Which parts of the repulsion open the window

Example 1: LiS⁻ at 1.79 Å (singlet), in 6-31G

LiS⁻, with its nuclei 1.79 Å apart along z. We keep 8 electrons in 16 localized RHF/6-31G orbitals, and freeze 12 core electrons. Filled in Hartree–Fock: 1 = σ(Li–S), 2 = πx(Li–S), 3 = πy(Li–S), 4 = sp(S). Empty: 5 = sp(Li), 6 = σ*(Li–S), 7 = πx*(Li–S), 8 = πy*(Li–S). Outer (empty, and beyond the valence shells): 9–12 = s, px, py, pz on Li; 13–16 = s, px, py, pz on S.

H is the Hamiltonian in these orbitals, defined by its integrals rounded to doubles, and E₀ is its lowest singlet energy, in this finite basis and not the continuum. Energies are in millihartree, measured from the Hartree–Fock energy, rounded to −404.93726 hartree. Hartree–Fock means the solution that our iterations reach, which need not be the lowest. Bounds are proved, rounding errors included, and other numbers are only computed. The bounds are rounded outwards, and the windows between them come from the printed numbers. A solve can stop short of its optimum, usually by under 0.1 millihartree, so two solves of the same program can differ slightly.

A lower bound L comes from a semidefinite program that writes H − L as a sum of squares, plus terms that vanish at this electron number and spin. The P, Q and G conditions supply the squares O†O in which O is a sum of terms a_p a_q (P), of terms a†_p a†_q (Q), or of terms a†_p a_q and a constant (G). The T2′ condition supplies (C + u)†(C + u) + (C + v)(C + v)†, whose three-body parts cancel. Here C is a sum of cubic terms a†_p a_q a_r, and u and v are sums of single annihilators. The T1 condition supplies C†C + CC† with C a sum of terms a_p a_q a_r. For a singlet, T1 and T2′ each split by the spin of C, into a doublet and a quartet part. The quartet part of T2′ has no u or v, so it is plain T2. The dual program minimizes the energy over one- and two-electron density matrices that give the vanishing terms a zero mean and no allowed square a negative one. No real state need have these relaxed density matrices. A square's mean is a quadratic form in its coefficients, so each condition says that this form's matrix has no negative eigenvalue. To write it, we normal-order the terms with respect to Hartree–Fock, and count distinct products of spin-orbital operators as orthonormal.

In the tables of lower bounds, each row adds its own conditions to P, Q and G. T2′ there means its doublet part. Some rows restrict the index triples pqr of C, but not u and v. Occupied means filled in Hartree–Fock, and outer orbitals are the empty ones beyond the valence shells. Before the bound comes the lowest eigenvalue of the added matrix at the relaxed density matrices of P, Q and G (in the last row, of T1 and the T2 quartet at those of T2′), in thousandths. A negative eigenvalue is a violation, and any above −0.05 is shown as 0. Upper bounds come from selected-CI trial states of up to about a million determinants. For each state we try two or more choices of orbitals and starting point, suggested by a rough solve with the whole T2′ doublet, and keep the most promising. The number in brackets after each upper bound is the state's second-order perturbation correction, which estimates how far the bound is from the truth, unless the search has missed a lower state. Where a second-order correction has too many terms to sum, we estimate it from a random sample of them.

Write H as its Hartree–Fock energy plus F + V, where F is the Fock operator and V the repulsion, both normal-ordered with respect to Hartree–Fock. Without V the lower bound would be exact: the orbital energies have a gap of 218, and for any chemical potential μ in that gap, F − μ(N̂ − N) is a sum of squares, where N̂ counts the electrons and N is their number. To see what makes it inexact we now alter H, and let E₀ be the lowest singlet energy of each altered Hamiltonian.

First we raise the energy of every empty orbital in F by δ, which weakens the correlation. Let E₂ be the second-order (MP2) energy. From the second table on, the exponent is the power of E₂ that the window follows since the table before, wherever both windows exceed 0.02.

At δ = 2000, E₂ = −17.7 and E₀ ≤ −18.142 (0.00).
conditions | T2′ triples | lowest eigenvalue | E₀ ≥ | window
P, Q and G alone | 0 | – | −20.169 | 2.027
T2′ with q or r occupied | 1792 | −0.4 | −18.191 | 0.049
T2′ in full | 4096 | −0.8 | −18.149 | 0.007
T2′, T1 and the T2 quartet | – | 0 | −18.149 | 0.007

At δ = 500, E₂ = −37.6 and E₀ ≤ −39.923 (0.00).
conditions | T2′ triples | lowest eigenvalue | E₀ ≥ | window | exponent
P, Q and G alone | 0 | – | −44.935 | 5.012 | 1.2
T2′ with q or r occupied | 1792 | −2.0 | −40.230 | 0.307 | 2.4
T2′ in full | 4096 | −3.8 | −39.967 | 0.044 | –
T2′, T1 and the T2 quartet | – | 0 | −39.967 | 0.044 | –

At δ = 300, E₂ = −44.6 and E₀ ≤ −48.118 (0.00).
conditions | T2′ triples | lowest eigenvalue | E₀ ≥ | window | exponent
P, Q and G alone | 0 | – | −54.459 | 6.341 | 1.4
T2′ with q or r occupied | 1792 | −3.0 | −48.625 | 0.507 | 2.9
T2′ in full | 4096 | −5.4 | −48.197 | 0.079 | 3.4
T2′, T1 and the T2 quartet | – | 0 | −48.197 | 0.079 | 3.4

At δ = 0, E₂ = −63.4 and E₀ ≤ −75.271 (0.00).
conditions | T2′ triples | lowest eigenvalue | E₀ ≥ | window | exponent
P, Q and G alone | 0 | – | −87.936 | 12.665 | 2.0
T2′ with q or r occupied | 1792 | −7.2 | −77.360 | 2.089 | 4.0
T2′ in full | 4096 | −12.7 | −75.718 | 0.447 | 4.9
T2′, T1 and the T2 quartet | – | −0.1 | −75.718 | 0.447 | 4.9

At δ = −70, E₂ = −71.2 and E₀ ≤ −115.000 (0.00).
conditions | T2′ triples | lowest eigenvalue | E₀ ≥ | window | exponent
P, Q and G alone | 0 | – | −136.800 | 21.800 | 4.7
T2′ with q or r occupied | 1792 | −13.9 | −120.313 | 5.313 | 8.0
T2′ in full | 4096 | −27.4 | −117.063 | 2.063 | 13.2
T2′, T1 and the T2 quartet | – | −2.1 | −116.712 | 1.712 | 11.6

Now we go back to the true F and V, but keep only some classes of V's terms. The class (pq|rs) holds the terms that move one electron from q to p and another from s to r, and their adjoints, where f is a filled orbital and e an empty one.
- (fe|fe): double excitations.
- (fe|ef): exchange between a hole and a particle.
- (ff|ee): attraction between a hole and a particle.
- (ff|ff): scattering of two holes.
- (ee|ee): scattering of two particles.
- (ff|fe): a hole making a particle–hole pair.
- (ee|fe): a particle making a particle–hole pair.
We start from all of them. Each round tries removing each class but the double excitations, and keeps the removal that leaves the narrowest T2′ window. We never keep the attraction without both kinds of scattering, which balance it. Before each result we give the first-order change in energy, from the previous trial state. The count of electrons is for the new trial state.

Round 1.
removed | first-order change | electrons in empty orbitals | E₀ ≤ | with P, Q and G, ≥ | window | lowest T2′ eigenvalue | with T2′, ≥ | window
(fe|ef) | −41.3 | 1.076 | −188.45 (0.00) | −231.10 | 42.65 | −65.3 | −194.95 | 6.50
(ff|ee) | 118.1 | 0.024 | −32.93 (0.00) | −33.66 | 0.73 | −0.5 | −33.04 | 0.11
(ff|ff) and (ff|ee) | 80.3 | 0.038 | −39.06 (0.00) | −41.47 | 2.41 | −1.7 | −39.19 | 0.13
(ee|ee) and (ff|ee) | 91.6 | 0.032 | −37.33 (0.00) | −38.88 | 1.55 | −1.0 | −37.45 | 0.12
(ff|fe) | 23.0 | 0.137 | −74.30 (0.00) | −89.53 | 15.23 | −18.3 | −75.19 | 0.89
(ee|fe) | 0.9 | 0.219 | −82.81 (0.00) | −117.42 | 34.61 | −57.8 | −88.00 | 5.19
We remove (ff|ee).

Round 2.
removed | first-order change | electrons in empty orbitals | E₀ ≤ | with P, Q and G, ≥ | window | lowest T2′ eigenvalue | with T2′, ≥ | window
(fe|ef) | −7.5 | 0.045 | −43.35 (0.00) | −44.43 | 1.08 | −0.6 | −43.63 | 0.28
(ff|ff) | −4.9 | 0.038 | −39.06 (0.00) | −41.47 | 2.41 | −1.7 | −39.19 | 0.13
(ee|ee) | −3.8 | 0.032 | −37.33 (0.00) | −38.88 | 1.55 | −1.0 | −37.45 | 0.12
(ff|fe) | 1.4 | 0.024 | −33.14 (0.00) | −33.87 | 0.73 | −0.5 | −33.24 | 0.10
(ee|fe) | −0.2 | 0.026 | −33.94 (0.00) | −34.75 | 0.81 | −0.5 | −34.05 | 0.11
We remove (ff|fe).

Last, we sort V's terms by how local they are. Put each empty orbital with the filled orbital that it has the largest exchange integral with. That gives the domains {1, 6, 13}, {2, 7, 10, 14}, {3, 8, 11, 15} and {4, 5, 9, 12, 16}, each with one pair of electrons. We keep all of F. The only terms that the last row lacks are those that transfer two electrons between domains.
terms kept | first-order change | electrons in empty orbitals | E₀ ≤ | with P, Q and G, ≥ | window | lowest T2′ eigenvalue | with T2′, ≥ | window
all four indices in one domain | – | 0.071 | −22.64 (0.00) | −22.71 | 0.07 | −0.7 | −22.66 | 0.02
also those that leave each electron in its own domain | 1.4 | 0.192 | −63.04 (0.00) | −64.60 | 1.56 | −2.1 | −63.13 | 0.09
also those that swap electrons between two domains | 5.4 | 0.181 | −62.35 (0.00) | −66.64 | 4.29 | −3.5 | −62.53 | 0.18
also those that transfer one electron in all | −0.2 | 0.192 | −69.98 (0.00) | −77.48 | 7.50 | −6.6 | −70.28 | 0.30

Example 2: CoS⁺ at 3.00 Å (singlet), in 6-31G

The definitions and methods carry over from above, with every symbol now referring to this example.

CoS⁺, with its nuclei 3.00 Å apart along z. We keep 14 electrons in 26 localized RHF/6-31G orbitals, and freeze 28 core electrons. Filled in Hartree–Fock: 1 = dδ(Co), 2 = dyz(Co), 3 = dxz(Co), 4 = dz²(Co), 5 = s(S), 6 = pz(S), 7 = p(S). Empty: 8 = s(Co), 9 = dδ′(Co), 10 = p′(S). Outer (empty, and beyond the valence shells): 11–22 = s, px, py, pz, px′, py′, pz′, dxy, dyz, dz², dxz, dx²−y² on Co; 23–26 = s, px, py, pz on S.

Energies are in millihartree, measured from the Hartree–Fock energy, rounded to −1778.15237 hartree.

Write H as its Hartree–Fock energy plus F + V, where F is the Fock operator and V the repulsion, both normal-ordered with respect to Hartree–Fock. Without V the lower bound would be exact: the orbital energies have a gap of 306, and for any chemical potential μ in that gap, F − μ(N̂ − N) is a sum of squares, where N̂ counts the electrons and N is their number.

First we replace V by λV, to see how fast each window opens. Second order (MP2) gives E₀ ≈ −168.4 λ². From the second table on, the exponent is the power of λ that the window follows since the table before, wherever both windows exceed 0.02.

At λ = 0.25, second order gives −10.5, and E₀ ≤ −10.528 (0.00).
conditions | T2′ triples | lowest eigenvalue | E₀ ≥ | window
P, Q and G alone | 0 | – | −11.425 | 0.897
T2′ with q or r occupied | 8190 | −0.3 | −10.589 | 0.061
T2′ in full | 17576 | −0.6 | −10.533 | 0.005
T2′, T1 and the T2 quartet | – | 0 | −10.533 | 0.005

At λ = 0.6, second order gives −60.6, and E₀ ≤ −62.364 (−0.01).
conditions | T2′ triples | lowest eigenvalue | E₀ ≥ | window | exponent
P, Q and G alone | 0 | – | −69.864 | 7.500 | 2.4
T2′ with q or r occupied | 8190 | −4.7 | −63.603 | 1.239 | 3.4
T2′ in full | 17576 | −7.2 | −62.548 | 0.184 | –
T2′, T1 and the T2 quartet | – | −0.1 | −62.548 | 0.184 | –

At λ = 0.8, second order gives −107.8, and E₀ ≤ −116.957 (−0.08).
conditions | T2′ triples | lowest eigenvalue | E₀ ≥ | window | exponent
P, Q and G alone | 0 | – | −153.676 | 36.719 | 5.5
T2′ with q or r occupied | 8190 | −29.5 | −134.208 | 17.251 | 9.2
T2′ in full | 17576 | −51.3 | −128.739 | 11.782 | 14.5
T2′, T1 and the T2 quartet | – | −38.5 | −122.225 | 5.268 | 11.7

At λ = 1, second order gives −168.4, and E₀ ≤ −373.398 (−1.2).
conditions | T2′ triples | lowest eigenvalue | E₀ ≥ | window | exponent
P, Q and G alone | 0 | – | −480.923 | 107.525 | 4.8
T2′ with q or r occupied | 8190 | −112.6 | −421.029 | 47.631 | 4.6
T2′ in full | 17576 | −119.1 | −400.592 | 27.194 | 3.7
T2′, T1 and the T2 quartet | – | −11.1 | −398.071 | 24.673 | 6.9

At λ = 1.2, second order gives −242.5, and E₀ ≤ −1005.049 (−3.8).
conditions | T2′ triples | lowest eigenvalue | E₀ ≥ | window | exponent
P, Q and G alone | 0 | – | −1119.014 | 113.965 | 0.3
T2′ with q or r occupied | 8190 | −111.5 | −1060.236 | 55.187 | 0.8
T2′ in full | 17576 | −129.8 | −1028.983 | 23.934 | −0.7
T2′, T1 and the T2 quartet | – | −10.7 | −1025.278 | 20.229 | −1.1

Now we go back to the true F and V, but keep only some classes of V's terms.
We start from the double excitations alone. Each round tries adding each other class, and keeps the addition that leaves the narrowest T2′ window.

Round 1.
added | first-order change | electrons in empty orbitals | E₀ ≤ | with P, Q and G, ≥ | window | lowest T2′ eigenvalue | with T2′, ≥ | window
nothing, so (fe|fe) alone | – | 0.106 | −169.59 (−0.01) | −184.57 | 14.98 | −8.3 | −169.65 | 0.06
(fe|ef) | 68.1 | 0.063 | −122.94 (−0.01) | −133.88 | 10.94 | −5.4 | −123.03 | 0.09
(ff|ee), (ff|ff) and (ee|ee) | −63.5 | 4.085 | −421.88 (−0.20) | −556.56 | 134.68 | −221.1 | −464.09 | 42.21
(ff|ff) | 43.4 | 0.063 | −137.39 (0.00) | −141.96 | 4.57 | −1.0 | −138.10 | 0.71
(ee|ee) | 33.1 | 0.071 | −143.55 (0.00) | −148.83 | 5.28 | −1.7 | −144.25 | 0.70
(ff|fe) | 0.0 | 4.726 | −450.14 (−0.07) | −490.89 | 40.75 | −88.9 | −455.02 | 4.88
(ee|fe) | 0.0 | 0.125 | −180.34 (−0.04) | −222.14 | 41.80 | −35.5 | −181.10 | 0.76
We add (fe|ef).

Round 2.
added | first-order change | electrons in empty orbitals | E₀ ≤ | with P, Q and G, ≥ | window | lowest T2′ eigenvalue | with T2′, ≥ | window
(ff|ee), (ff|ff) and (ee|ee) | −34.5 | 2.071 | −301.10 (−0.08) | −376.58 | 75.48 | −187.2 | −321.39 | 20.29
(ff|ff) | 24.4 | 0.039 | −104.13 (0.00) | −107.46 | 3.33 | −0.9 | −104.39 | 0.26
(ee|ee) | 19.2 | 0.043 | −107.54 (0.00) | −111.36 | 3.82 | −1.4 | −107.77 | 0.23
(ff|fe) | 0.0 | 0.083 | −131.84 (−0.05) | −172.64 | 40.80 | −43.1 | −135.19 | 3.35
(ee|fe) | 0.0 | 0.070 | −127.29 (−0.02) | −148.11 | 20.82 | −12.5 | −127.55 | 0.26
We add (ee|ee).

Last, we sort V's terms by how local they are. Put each empty orbital with the filled orbital that it has the largest exchange integral with. That gives the domains {1, 15, 16, 18, 22}, {2, 19}, {3, 9, 21}, {4, 8, 11–13, 17, 20}, {5, 10, 23, 24}, {6, 14, 26} and {7, 25}, each with one pair of electrons.
terms kept | first-order change | electrons in empty orbitals | E₀ ≤ | with P, Q and G, ≥ | window | lowest T2′ eigenvalue | with T2′, ≥ | window
all four indices in one domain | – | 2.053 | −182.91 (0.00) | −186.10 | 3.19 | −30.0 | −185.00 | 2.09
also those that leave each electron in its own domain | 19.6 | 3.064 | −336.55 (−0.01) | −396.80 | 60.25 | −58.7 | −374.58 | 38.03
also those that swap electrons between two domains | 30.1 | 3.119 | −331.73 (−0.10) | −381.10 | 49.37 | −269.2 | −347.00 | 15.27
also those that transfer one electron in all | 63.7 | 3.222 | −370.05 (−1.9) | −471.62 | 101.57 | −194.1 | −395.28 | 25.23

Example 3: ScS⁺ at 3.20 Å (singlet), in 6-31G

The definitions and methods carry over from above, with every symbol now referring to this example.

ScS⁺, with its nuclei 3.20 Å apart along z. We keep 8 electrons in 26 localized RHF/6-31G orbitals, and freeze 28 core electrons. They are 4 filled, 6 empty valence and 16 outer.

Energies are in millihartree, measured from the Hartree–Fock energy, rounded to −1156.81447 hartree.

In the tables of lower bounds, each row adds its own conditions to P, Q and G. Before the bound comes the lowest eigenvalue of the added matrix at the relaxed density matrices of P, Q and G, in thousandths.

Write H as its Hartree–Fock energy plus F + V, where F is the Fock operator and V the repulsion, both normal-ordered with respect to Hartree–Fock. Without V the lower bound would be exact: the orbital energies have a gap of 269, and for any chemical potential μ in that gap, F − μ(N̂ − N) is a sum of squares, where N̂ counts the electrons and N is their number.

First we replace V by λV, to see how fast each window opens. Second order (MP2) gives E₀ ≈ −65.1 λ². From the second table on, the exponent is the power of λ that the window follows since the table before, wherever both windows exceed 0.02.

At λ = 0.4, second order gives −10.4, and E₀ ≤ −11.868 (0.00).
conditions | T2′ triples | lowest eigenvalue | E₀ ≥ | window
P, Q and G alone | 0 | – | −13.371 | 1.503
T1 | – | −1.6 | −12.826 | 0.958
T2′ with q or r occupied | 4992 | −1.5 | −12.047 | 0.179
T2′ in full | 17576 | −2.4 | −11.880 | 0.012

At λ = 0.6, second order gives −23.4, and E₀ ≤ −29.757 (0.00).
conditions | T2′ triples | lowest eigenvalue | E₀ ≥ | window | exponent
P, Q and G alone | 0 | – | −34.048 | 4.291 | 2.6
T1 | – | −4.8 | −32.791 | 3.034 | 2.8
T2′ with q or r occupied | 4992 | −4.7 | −30.495 | 0.738 | 3.5
T2′ in full | 17576 | −7.8 | −29.822 | 0.065 | –

At λ = 0.8, second order gives −41.7, and E₀ ≤ −65.053 (0.00).
conditions | T2′ triples | lowest eigenvalue | E₀ ≥ | window | exponent
P, Q and G alone | 0 | – | −77.906 | 12.853 | 3.8
T1 | – | −13.1 | −75.617 | 10.564 | 4.3
T2′ with q or r occupied | 4992 | −21.1 | −68.493 | 3.440 | 5.4
T2′ in full | 17576 | −30.7 | −65.904 | 0.851 | 8.9

At λ = 1, second order gives −65.1, and E₀ ≤ −189.788 (−0.01).
conditions | T2′ triples | lowest eigenvalue | E₀ ≥ | window | exponent
P, Q and G alone | 0 | – | −218.145 | 28.357 | 3.5
T1 | – | −17.0 | −215.076 | 25.288 | 3.9
T2′ with q or r occupied | 4992 | −24.9 | −202.465 | 12.677 | 5.8
T2′ in full | 17576 | −34.7 | −195.527 | 5.739 | 8.6

At λ = 1.4, second order gives −127.6, and E₀ ≤ −689.557 (0.00).
conditions | T2′ triples | lowest eigenvalue | E₀ ≥ | window | exponent
P, Q and G alone | 0 | – | −722.190 | 32.633 | 0.4
T1 | – | −33.7 | −715.743 | 26.186 | 0.1
T2′ with q or r occupied | 4992 | −57.0 | −700.536 | 10.979 | −0.4
T2′ in full | 17576 | −67.6 | −692.909 | 3.352 | −1.6

Now we go back to the true F and V, but keep only some classes of V's terms.
We start from the double excitations alone. Each round tries adding each other class, and keeps the addition that leaves the narrowest T2′ window.

Round 1.
added | first-order change | electrons in empty orbitals | E₀ ≤ | with P, Q and G, ≥ | window | lowest T2′ eigenvalue | with T2′, ≥ | window
nothing, so (fe|fe) alone | – | 0.115 | −63.64 (0.00) | −72.29 | 8.65 | −11.9 | −63.66 | 0.02
(fe|ef) | 20.0 | 0.069 | −49.44 (0.00) | −55.31 | 5.87 | −6.9 | −49.48 | 0.04
(ff|ee), (ff|ff) and (ee|ee) | −34.1 | 2.759 | −211.98 (0.00) | −282.82 | 70.84 | −207.8 | −226.08 | 14.10
(ff|ff) | 22.0 | 0.061 | −48.18 (0.00) | −50.21 | 2.03 | −2.0 | −48.35 | 0.17
(ee|ee) | 23.8 | 0.059 | −47.56 (0.00) | −49.93 | 2.37 | −2.0 | −47.76 | 0.20
(ff|fe) | 0.0 | 0.143 | −68.96 (0.00) | −85.08 | 16.12 | −22.7 | −69.37 | 0.41
(ee|fe) | 0.0 | 0.167 | −71.18 (0.00) | −87.43 | 16.25 | −27.5 | −71.72 | 0.54
We add (fe|ef).

Round 2.
added | first-order change | electrons in empty orbitals | E₀ ≤ | with P, Q and G, ≥ | window | lowest T2′ eigenvalue | with T2′, ≥ | window
(ff|ee), (ff|ff) and (ee|ee) | −19.9 | 0.499 | −98.38 (0.00) | −130.63 | 32.25 | −139.6 | −103.08 | 4.70
(ff|ff) | 13.9 | 0.040 | −39.19 (0.00) | −40.68 | 1.49 | −1.4 | −39.29 | 0.10
(ee|ee) | 15.1 | 0.039 | −38.73 (0.00) | −40.50 | 1.77 | −1.5 | −38.83 | 0.10
(ff|fe) | 0.0 | 0.078 | −51.64 (0.00) | −60.67 | 9.03 | −10.8 | −51.81 | 0.17
(ee|fe) | 0.0 | 0.084 | −52.35 (0.00) | −61.31 | 8.96 | −12.2 | −52.54 | 0.19
We add (ff|ff).